Ground state of 32 particles with the Coulomb repulsion 1/r in a hard-walled disc

32 identical classical particles are confined to the disc ρ ≤ 1 in 2 dimensions. Each of the 496 pairs adds v = 1/r, with r the straight-line distance. Enclose the lowest energy E₀ over all configurations.

Bounds are rounded outwards (lower ones down, upper ones up). Gaps come from the printed bounds.

The tangent in r² at r = 1.44 gives v ≥ 1.0416 − 0.16745r² (rounded outwards). All points lie in a ball of squared radius 1, so Σ_pairs r² ≤ 1024, and E₀ ≥ 345. A regular 32-gon at ρ = 1 has the distances 0.196, 0.39, 0.581, 0.765, 0.943, 1.111, 1.269, 1.414, 1.546, 1.663, 1.764, 1.848, 1.914, 1.962, 1.99, 2. Unrounded, they give v = 5.101, 2.563, 1.722, 1.307, 1.061, 0.9000, 0.7882, 0.7071, 0.6468, 0.6013, 0.5669, 0.5412, 0.5225, 0.5098, 0.5024, 0.5000, so E₀ ≤ 585.3.

The best of 600 numerical descents (no symmetry), with its particles grouped by ρ, and with distances and energies from the unrounded positions:
particles | ρ | azimuths φ (°) | nearest r | Σv within
1 | 0 | – | 0.537 | 0
6 | 0.537 | 11 71 131 191 251 311 | 0.46 to 0.47 | 20.41
25 | 1 | 0 15 29 43 58 72 87 101 115 130 144 158 173 187 202 216 230 245 259 274 288 302 317 331 346 | 0.25 | 332.67
Pairs between rows add 11.17 (1 with 2), 25.00 (1 with 3), 163.02 (2 with 3). The total, verified and rounded up, gives E₀ ≤ 552.27.

Let K(x, x′) = Σ_m K_m(ρ, ρ′) cos m(φ − φ′). If each K_m is a positive semidefinite form in a few functions of ρ, then Σ_ij K, with i = j included, is a sum of squares. Subtracting it and sharing the one-body terms among the pairs gives E₀ ≥ 496 min [v − 2K(x, x′) + W(x) + W(x′)] with W = −K(x, x)/31. With functions adapted to the trial configuration above, a semidefinite program picks K at sampled positions, and the minimum is then bounded rigorously on small cells that cover all positions. Its dual, the relaxed optimum, is a pair distribution that no configuration need have. The table gives its (uncertified) particle count and mean ρ in zones cut midway between the rows above. Gaps are relative to 32a|v′(a)| = 128, with a = 0.250 the median nearest distance.
functions for m = 0, 1, … | relaxed optimum | lower bound | gap | seconds
4 2 2 1 1 1 | 0.46 at 0.2, 0.86 at 0.35, 30.68 at 1 | 487.5 | 51% | 6.6
5 3 3 2 2 2 1 1 1 | 0.24 at 0.16, 3.31 at 0.4, 28.45 at 1 | 523.4 | 23% | 7.2
7 5 4 4 3 3 3 2 2 2 1 1 1 1 | 0.28 at 0.16, 5.51 at 0.48, 26.21 at 1 | 545.75 | 5.1% | 8.0
9 7 7 6 6 5 5 4 4 4 3 3 2 2 2 1 1 1 1 1 1 | 1 at ≈0, 6.33 at 0.55, 24.67 at 1 | 551.84 | 0.34% | 22
11 9 9 8 8 7 7 7 6 6 5 5 5 4 4 3 3 3 2 2 2 1 1 1 1 1 1 1 | 1 at ≈0, 6.44 at 0.55, 24.56 at 1 | 552.03 | 0.19% | 26

A harmonic costs nothing on a thin ring where its own sum vanishes. On the trial's largest row, the unrounded angles give Σ_ij cos m(φ − φ′) = 3×10⁻⁹, 0, 0, 0, 0, 0.01, 5×10⁻⁸, 0, 0, 0, 0, 2×10⁻⁵, 6×10⁻⁵, 0 for m = 1 to 14. Of the best kernel's gap of 0.24 (with shares from unrounded values), 23% is the trial's Σ_ij K, led by m = 0 (18%) and m = 12 (4%). Passing from sampled positions to whole cells loses 62%, and the rest is pairs above the minimum.

The number n of particles with ρ < 0.78125 is 7 in the trial and 7.44 in the best kernel's relaxed optimum. Once n is fixed, pairs with two, one or no particles there can have separate minima. For n = 7 a new kernel gives 21 × 1.031461 + 175 × 1.117261 + 300 × 1.116566 ≥ 552.15. One more kernel is made for n = 0 to 6 together and one for n = 8 to 32 together (95 s in all), and each n takes the best bound from any kernel, the earlier ones included:
n | E, at least
0 to 4 | 555.15
5 | 554.24
6 | 553.11
7 | 552.15
8 | 552.20
9 | 552.74
10 to 32 | 553.35
Bounds above 552.27 rule out all but n = 7 and 8 for a ground state. In all, 552.15 ≤ E₀ ≤ 552.27, a gap of 0.094% against the tangent's 162%.